Quantum free energy of scalar vibrations on a three-dimensional net with coordination 3, 4, 5 and 6 at T = 1/10

The infinite net has sites A, B, C and D in each cell (r₁,r₂,r₃). The bonds are A–A(1,0,0), A–B, A–B(0,1,0), A–D, A–D(0,0,−1), B–B(1,0,0), B–C, C–C(1,0,0), C–D and their translates, where a bare letter means cell 0. Each site has one displacement u, with mass 1. Bonds have energy ½κ(u − u′)², with κ = 1 on every bond. With ħ and Boltzmann's constant 1, bound W, the excess of the quantum over the classical free energy per mode.

Bounds are rounded outwards (lower ones down, upper ones up), and the gaps between them come from the printed numbers.

W is the mean of g = T ln(sinh y/y), y = 5√x, over the eigenvalues x = ω² of D, the matrix of force constants. As a sum of T ln(1 + x/ν²) over Matsubara frequencies ν, g(x) has derivatives of alternating sign. The absolute entries of D map the site weights (3, 2, 1, 1) to (30, 21, 9, 10), at most 21/2 times as much, so x ≤ 21/2.

Summing the squares in a row of Dᵏ gives the diagonal of D²ᵏ.
At A, D²: 6² + 6×1² = 42; D⁴: 42² + 2×12² + 2×11² + 2×9² + 5×2² + 12×1² = 2488; D⁶: 316² + 2×121² + 104² + 103² + 72² + 71² + 4×33² + 28² + 2×18² + 2×17² + 7×15² + 13² + 2×5² + 10×3² + 8×2² + 16×1² = 169086.
At B, D²: 5² + 5×1² = 30; D⁴: 30² + 2×11² + 2×10² + 9² + 7×2² + 7×1² = 1458; D⁶: 201² + 104² + 103² + 2×87² + 72² + 4×33² + 2×27² + 26² + 2×16² + 2×15² + 3×14² + 2×4² + 10×3² + 8×2² + 10×1² = 90352.
At C, D²: 4² + 4×1² = 20; D⁴: 20² + 9² + 2×8² + 7² + 3×2² + 6×1² = 676; D⁶: 112² + 72² + 2×56² + 44² + 28² + 2×27² + 15² + 13² + 2×12² + 2×11² + 2×5² + 4×3² + 4×2² + 10×1² = 29214.
At D, D²: 3² + 3×1² = 12; D⁴: 12² + 2×9² + 7² + 2² + 11×1² = 370; D⁶: 72² + 71² + 61² + 44² + 26² + 4×15² + 3×14² + 2×12² + 2×11² + 2×4² + 2×3² + 8×2² + 18×1² = 18676.

For k = 0, 1, …, the moments mₖ = ⟨xᵏ⟩ begin 1, 9/2, 26, 345/2, 1248, 9582, 76832, 636651. The means of (21/2 − x)xᵏ begin 6, 85/4, 201/2, 2253/4, 3522, 23779.

A Gauss, Radau or Lobatto rule replaces the spectrum by a few weighted nodes with the same moments up to order K, fixing none, one or both ends of x's range as nodes. The others are the roots of a polynomial that is orthogonal under the weight which vanishes at those ends. The rule integrates a Hermite interpolant of g, whose remainder has one sign, so rules with a node at 0 give lower bounds and the others upper bounds.
K = 1: Lobatto gives (4/7) g(0) + (3/7) g(21/2), so W ≥ 0.545.
   Gauss gives g(9/2), so W ≤ 0.756.
K = 2: Radau gives (23/104) g(0) + (81/104) g(52/9), so W ≥ 0.688.
   Radau gives (144/167) g(85/24) + (23/167) g(21/2) ≈ 0.5583 + 0.1752, so W ≤ 0.734.
K = 3: Lobatto gives 0.1435 g(0) + 0.77863 g(402/85) + 0.07786 g(21/2) ≈ 0 + 0.60687 + 0.09907, so W ≥ 0.705.
   Gauss, from the roots of 23x² − 222x + 401, gives 0.5674 g(2.406) + 0.4326 g(7.246) ≈ 0.2845 + 0.4398, so W ≤ 0.725.
K = 4: Radau, from the roots of 401x² − 4524x + 10767, gives 0.07755 g(0) + 0.61900 g(3.4117) + 0.30345 g(7.8701) ≈ 0 + 0.39116 + 0.32447, so W ≥ 0.7156.
   Radau, from the roots of 2423x² − 19902x + 29901, gives 0.44563 g(1.9794) + 0.51644 g(6.2344) + 0.03793 g(21/2) ≈ 0.19566 + 0.47857 + 0.04826, so W ≤ 0.7225.
K = 5: Lobatto, from the roots of 9967x² − 97258x + 195789, gives 0.05335 g(0) + 0.52432 g(2.8392) + 0.397370 g(6.91883) + 0.024955 g(21/2) ≈ 0 + 0.29365 + 0.39269 + 0.03175, so W ≥ 0.7180.
   Gauss, from the roots of 334x³ − 5001x² + 20868x − 21495, gives 0.3128 g(1.540) + 0.5075 g(4.895) + 0.1797 g(8.538) ≈ 0.1153 + 0.4043 + 0.2019, so W ≤ 0.7215.
K = 6: Radau, from the roots of 21495x³ − 359152x² + 1763868x − 2385024, gives 0.032571 g(0) + 0.40058 g(2.2285) + 0.43663 g(5.6190) + 0.13022 g(8.8611) ≈ 0 + 0.1907 + 0.3793 + 0.1496, so W ≥ 0.7196.
   Radau, from the roots of 263244x³ − 3490729x² + 12744150x − 11377851, gives 0.2497 g(1.327) + 0.47566 g(4.228) + 0.26000 g(7.706) + 0.014685 g(21/2) ≈ 0.0828 + 0.3452 + 0.2745 + 0.0187, so W ≤ 0.7212.

Gaps are relative to the last row's midpoint, W ≈ 0.721, and some odd K are skipped.
K | W ≥ | W ≤ | gap/W
6 | 0.7196 | 0.7212 | 0.22%
7 | 0.72003 | 0.72087 | 0.12%
8 | 0.72035 | 0.72079 | 0.061%
10 | 0.72056 | 0.72070 | 0.019%
12 | 0.720624 | 0.720669 | 0.0062%
14 | 0.720642 | 0.720659 | 0.0024%
16 | 0.7206482 | 0.7206546 | 0.00089%
These rules and 16 exact moments took 0.2 s. The Wigner–Kirkwood series begins 15/8 − 325/36 + 71875/756 − 81250/63 ≈ −1202, with growing terms. At K = 8, knowing only x ≤ 21 gives W ≤ 0.72084, and having no ceiling W ≤ 0.72087, which multiply the gap by 1.1 and 1.2.

Doubling the mass of every C changes the moments to 1, 4, 177/8, 583/4, 33987/32, …, and K = 16 then gives 0.6592890 ≤ W′ ≤ 0.6592970. The reduced isotopic partition-function ratio r per C has ln r = 4(W − W′)/T, so 2.45404 ≤ ln r ≤ 2.45463, where Bigeleisen and Mayer's first-order formula gives 8.33.